Rydberg blockade on an 11-site patch of the square lattice, at detuning Δ = 0

11 atoms sit on a square grid of spacing 1 (dots are empty):
  .  1  .  .
  2  3  4  5
  .  6  7  8
  .  9 10 11
A radius of 1.6 blockades 25 pairs. No such pair may be doubly excited. In units of half the Rabi frequency, H = −Σ σˣᵢ − Δk on the allowed configurations, where k counts excited atoms and Δ = 0. Bound the lowest energy E₀.

Bounds, including those on Hψ/ψ, ⟨k⟩ and the cliques' levels, are rounded outwards (lower ones down, upper ones up). Widths come from the printed bounds.

Keeping the blockade only inside the cliques {1,2,3}, {4,5,8}, {6,7,9,10}, {11} enlarges the space, which can only lower the energy. Each clique is then a superatom whose drive grows as √size, with lowest level −√4 = −2, −√3 > −1.733 and −√1 = −1, so E₀ ≥ −2 − 2×1.733 − 1 = −6.466.

Off-diagonal elements are ≤ 0, so E₀ ≥ min Hψ/ψ for any ψ > 0 (Barta). The N(k) configurations with k excitations leave at most F(k) atoms free to be excited. Take ψ = 0.61ᵏ. Then Hψ/ψ (last column) is lowest for an excited set that leaves the most free:
k | N | such a set | its free atoms | F | −k/0.61 − 0.61F ≥
0 | 1 | {} | {1…11} | 11 | −6.71
1 | 11 | {1} | {5…11} | 7 | −5.91
2 | 30 | {5,11} | {1,2,3,6,9} | 5 | −6.33
3 | 24 | {5,9,11} | {1,2,3} | 3 | −6.75
4 | 5 | {1,5,6,11} | {} | 0 | −6.56
So this ψ gives E₀ ≥ −6.75. From above, ψ = 0.55ᵏ weights the rows by N×0.3025ᵏ ≈ 1, 3.33, 2.75, 0.664, 0.0419. The unrounded weights give ⟨k⟩ ≥ 1.411, so E₀ ≤ −(2/0.55)⟨k⟩ ≤ −5.13.

Now let ψ be any function of k. Barta gives E₀ ≥ −6.37 if every ratio r(k) = ψ(k+1)/ψ(k) has F(k)r(k) ≤ 6.37 − k/r(k−1). Rounding each down:
  r(0) = 6.37/11 → 0.579
  r(1) = (6.37 − 1/0.579)/7 → 0.663
  r(2) = (6.37 − 2/0.663)/5 → 0.67
  r(3) = (6.37 − 3/0.67)/3 → 0.63
and finally 6.37 − 4/0.63 ≈ 0.021 ≥ 0. This is a tridiagonal eigenproblem with squared off-diagonals (k+1)F(k) = 11, 14, 15, 12. Rayleigh's upper bound replaces F(k) by its mean (k+1)N(k+1)/N(k), giving 11, 2²×30/11 ≈ 10.9, 3²×24/30 ≈ 7.20, 4²×5/24 ≈ 3.33.

Or each excited atom brings its own factor:
atoms | neighbours | factor | true occupation ≈
1, 2 | 1: {2,3,4} | 0.6 | 0.17
5, 9 | 5: {4,7,8} | 0.69 | 0.31
11 | 11: {7,8,10} | 0.82 | 0.32
3 | 3: {1,2,4,6,7} | 0.52 | 0.10
8, 10 | 8: {4,5,7,10,11} | 0.37 | 0.06
4, 6 | 4: {1,3,5,6,7,8} | 0.58 | 0.07
7 | 7: {3,4,5,6,8,9,10,11} | 0.23 | 0.01
Of the 71 configurations, none is worse than the first of these three:
  {1,6,8} excited, none free: −1/0.6 − 1/0.58 − 1/0.37 ≥ −6.094
  {3,8,9} excited, none free: −1/0.52 − 1/0.37 − 1/0.69 ≥ −6.076
  {1,5,6,11} excited, none free: −1/0.6 − 1/0.69 − 1/0.58 − 1/0.82 ≥ −6.060
So E₀ ≥ −6.094, against −6.75 with one factor.

Barta's and Rayleigh's bounds, each optimized separately, with parameters counted after symmetry and widths relative to the 5.3859 that driving provably gains:
  ψ(k), from the two tridiagonal eigenvalues (4 parameters): [−6.3660, −5.1722], 22%
  a factor per excited atom (7 parameters): [−6.0558, −5.3662], 13%
  × a function of k (10 parameters): [−5.6474, −5.3735], 5.1%
  × a factor per free atom (15 parameters): [−5.4383, −5.3852], 0.99%
  × pair factors at distance 2 in the blockade graph (25 parameters): [−5.4136, −5.3856], 0.52%
  eigenvector (all 71 configurations): [−5.3860, −5.3859]

Elsewhere ψ(k) gives [−2.31, −2.17] at Δ = −4, [−11.71, −9.71] at Δ = 2 and [−80.60, −80.16] at Δ = 20. For large Δ the ends approach −4Δ − 12/Δ and −4Δ − 3.33/Δ.